Ising model on the triangular bilayer, with J₁, J₁′, J₃ and J₄

The infinite triangular bilayer consists of the integer points (x, y, z) with z = 0 or 1, with metric R² = x² + xy + y² + z². Each site has a spin σ = ±1, and H = Σ J σᵢσⱼ, counting each pair once, with couplings labelled by symmetry class.

class | R² | example | pairs per site
1 | 1 | (0,0,0) to (1,0,0), Δz = 0 | 3
1′ | 1 | (0,0,0) to (0,0,1), Δz = ±1 | 1/2
3 | 3 | (0,0,0) to (1,1,0) | 3
4 | 4 | (0,0,0) to (2,0,0), Δz = 0 | 3

Bound the ground-state energy per site, E₀, for (J₁, J₁′, J₃, J₄) = (3, 1, 1, 1), (3, −3, 3, 2), (−3, −2, 1, 2), (−3, 1, 1, 2) and (5, 1, −1, 1).

With spatial averages C = ⟨σᵢσⱼ⟩, the energy per site is E = 3J₁C₁ + (1/2)J₁′C₁′ + 3J₃C₃ + 3J₄C₄. An inequality that holds in every state of a small cluster can be averaged over all the cluster's symmetry images. That makes it a linear constraint on these moments in any configuration, periodic or not. Below, a, b, c, … are the values on a cluster's sites, in order, and brackets give the classes of their pairs. Each step adds a constraint that the last optimum violates, and minimizes E again. The steps were picked from a wider search, with the final certificate known.

For (3, 1, 1, 1), E = 9C₁ + (1/2)C₁′ + 3C₃ + 3C₄. Term by term, E ≥ −31/2 at the moments (C₁, C₁′, C₃, C₄) = (−1, −1, −1, −1).
On the equilateral triangle a (0,0,0), b (1,0,0), c (0,1,0) [all pairs in class 1], ⟨(a+b+c)²⟩ = 3 + 6C₁ ≥ 1, as the sum is odd, so L₁ = 1 + 3C₁ ≥ 0. It was −2 at the last optimum; now linear programming gives E ≥ −19/2 at (−1/3, −1, −1, −1).
On the equilateral triangle a (0,0,0), b (2,0,0), c (0,2,0) [all pairs in class 4], (a+b+c)² ≥ 1 gives L₂ = 1 + 3C₄ ≥ 0. It was −2; now E ≥ −15/2 at (−1/3, −1, −1, −1/3).
On (2,0,0), (0,1,0), (1,2,0) [all pairs in class 3], (a+b+c)² ≥ 1 gives L₃ = 1 + 3C₃ ≥ 0. It was −2; now E ≥ −11/2 at (−1/3, −1, −1/3, −1/3).
On a (0,0,0), b (1,0,0), c (2,0,0), d (0,1,0), e (1,1,0) [ab, ad, bc, bd, be, ce, de in class 1; ae, cd in 3; ac in 4], ⟨(a+b+c+d+e)²⟩ = 5 + 14C₁ + 4C₃ + 2C₄ ≥ 1, so L₄ = 2 + 7C₁ + 2C₃ + C₄ ≥ 0. It was −4/3; now E ≥ −53/14 at (−1/7, −1, −1/3, −1/3).
On a (0,0,0), b (1,0,0), c (2,0,0), d (0,1,0), e (0,2,0) [ab, ad, bc, bd, de in 1; be, cd in 3; ac, ae, ce in 4], ⟨(a+b+c+d+e)²⟩ = 5 + 10C₁ + 4C₃ + 6C₄ ≥ 1, so L₅ = 2 + 5C₁ + 2C₃ + 3C₄ ≥ 0. It was −8/21; now E ≥ −7/2 at (−1/3, −1, 1/3, −1/3).
The certificate is E + 7/2 = (3/4)L₄ + (3/4)L₅ + (1/2)(1 + C₁′), in which no term is negative. From above, a search of periodic cells suggests σ = −1 only where x − y + 2z ≡ 0, 1 mod 4 (8-site cell). Per cell 16 of 24, 4 of 4, 8 of 24 and 16 of 24 pairs are antiparallel, which matches the optimum, so E₀ = −7/2.
Relative to the ordering energy (a uniformly random configuration’s energy minus this one’s), 7/2, the gap went 343%, 171%, 114%, 57%, 8.2%, 0, and dropping one constraint reopens it to 19% (L₄) or 8.2% (L₅). For general couplings the multipliers are J₁ − 4J₃ + J₄ on L₂, (6J₁ − 15J₃)/4 on L₄, (21J₃ − 6J₁)/4 on L₅ and J₁′/2 on (1 + C₁′). Varying J₃ alone, the proof holds for 6/7 ≤ J₃ ≤ 1.

For (3, −3, 3, 2), E = 9C₁ − (3/2)C₁′ + 9C₃ + 6C₄. With L₁ to L₅, E ≥ −71/10 at (−1/15, 1, −1/3, −1/3).
On a (1,−1,0), b (0,0,0), c (2,0,0), d (0,1,0), e (1,1,0) [ab, bd, ce, de in 1; ac, ad, be, cd in 3; ae, bc in 4], ⟨(a+b+c+d+e)²⟩ = 5 + 8C₁ + 8C₃ + 4C₄ ≥ 1, so L₆ = 1 + 2C₁ + 2C₃ + C₄ ≥ 0. It was −2/15; now E ≥ −13/2 at (−1/9, 1, −2/9, −1/3).
The certificate is E + 13/2 = (1/2)L₂ + (9/2)L₆ + (3/2)(1 − C₁′). Take σ = −1 only where 2x − y ≡ 0, 1, 3, 6 mod 8 (16-site cell). Per cell 24 of 48, 0 of 8, 32 of 48 and 32 of 48 pairs are antiparallel, and the moments are (0, 1, −1/3, −1/3), so E₀ = −13/2.
Relative to the ordering energy, 13/2, the gap went 9.2%, 0, and dropping one constraint reopens it to 15% (L₂) or 9.2% (L₆). The simpler choice of σ = −1 only where x − y ≡ 0, 1, 2 mod 6 (12-site cell) has moments (1/9, 1, −1/3, −1/3), so the certificate's nonzero term is L₆ = 2/9, and it lies (9/2)·(2/9) = 1 above the lower bound.

For (−3, −2, 1, 2), E = −9C₁ − C₁′ + 3C₃ + 6C₄. With L₁ to L₆, E ≥ −13 at (1, 1, −1/3, −1/3).
On (0,0,0), (1,0,0), (2,0,0) [ab, bc in 1; ac in 4], (a−b+c)² ≥ 1 gives L₇ = 1 − 2C₁ + C₄ ≥ 0. It was −4/3; now E ≥ −7 at (1/3, 1, −1/3, −1/3).
The certificate is E + 7 = (1/2)L₂ + L₃ + (9/2)L₇ + (1 − C₁′). Take σ = −1 only where y ≡ 0, 1 mod 4 (8-site cell). Per cell 8 of 24, 0 of 4, 16 of 24 and 16 of 24 pairs are antiparallel, which matches the optimum, so E₀ = −7.
Relative to the ordering energy, 7, the gap went 86%, 0, and dropping one constraint reopens it to 7.1% (L₂), 21% (L₃) or 86% (L₇). As C₁ = 1/3 + (1/6)L₂ − (1/2)L₇, any configuration within ε of E₀ has 1/3 − (1/9)ε ≤ C₁ ≤ 1/3 + (1/3)ε.

For (−3, 1, 1, 2), E = −9C₁ + (1/2)C₁′ + 3C₃ + 6C₄. With L₁ to L₇, E ≥ −13/2 at (1/3, −1, −1/3, −1/3).
The certificate is E + 13/2 = (1/2)L₂ + L₃ + (9/2)L₇ + (1/2)(1 + C₁′). Take σ = −1 only where y + 2z ≡ 0, 1 mod 4 (8-site cell). Per cell 8 of 24, 4 of 4, 16 of 24 and 16 of 24 pairs are antiparallel, which matches the optimum, so E₀ = −13/2.
Relative to the ordering energy, 13/2, dropping one constraint reopens the gap to 7.7% (L₂), 23% (L₃) or 92% (L₇). For general couplings the multipliers are (J₁ + 2J₄)/2 on L₂, J₃ on L₃, −3J₁/2 on L₇ and J₁′/2 on (1 + C₁′). Varying J₁′ alone, the proof holds for J₁′ ≥ 0. Below 0 the structure is beaten by σ = −1 only where y ≡ 0, 1 mod 4 (8-site cell), with moments (1/3, 1, −1/3, −1/3).

For (5, 1, −1, 1), E = 15C₁ + (1/2)C₁′ − 3C₃ + 3C₄. With L₁ to L₇, E ≥ −19/2 at (−1/3, −1, 1, −1/3).
The certificate is E + 19/2 = 5L₁ + L₂ + (1/2)(1 + C₁′) + 3(1 − C₃). Take σ = −1 only at (0,0,0), (0,1,0), (1,0,1), with periods (1,1,0), (−1,2,0) (6-site cell). Per cell 12 of 18, 3 of 3, 0 of 18 and 12 of 18 pairs are antiparallel, which matches the optimum, so E₀ = −19/2.
Relative to the ordering energy, 19/2, dropping one constraint reopens the gap to 30% (L₁) or 14% (L₂). The simpler choice of σ = −1 only where y + z ≡ 0 mod 2 (4-site cell) has moments (−1/3, −1, −1/3, 1), so the certificate's nonzero terms are L₂ = 4 and 1 − C₃ = 4/3, and it lies 4 + 3·(4/3) = 8 above the lower bound.

The searches whose results were kept took 0.8 s.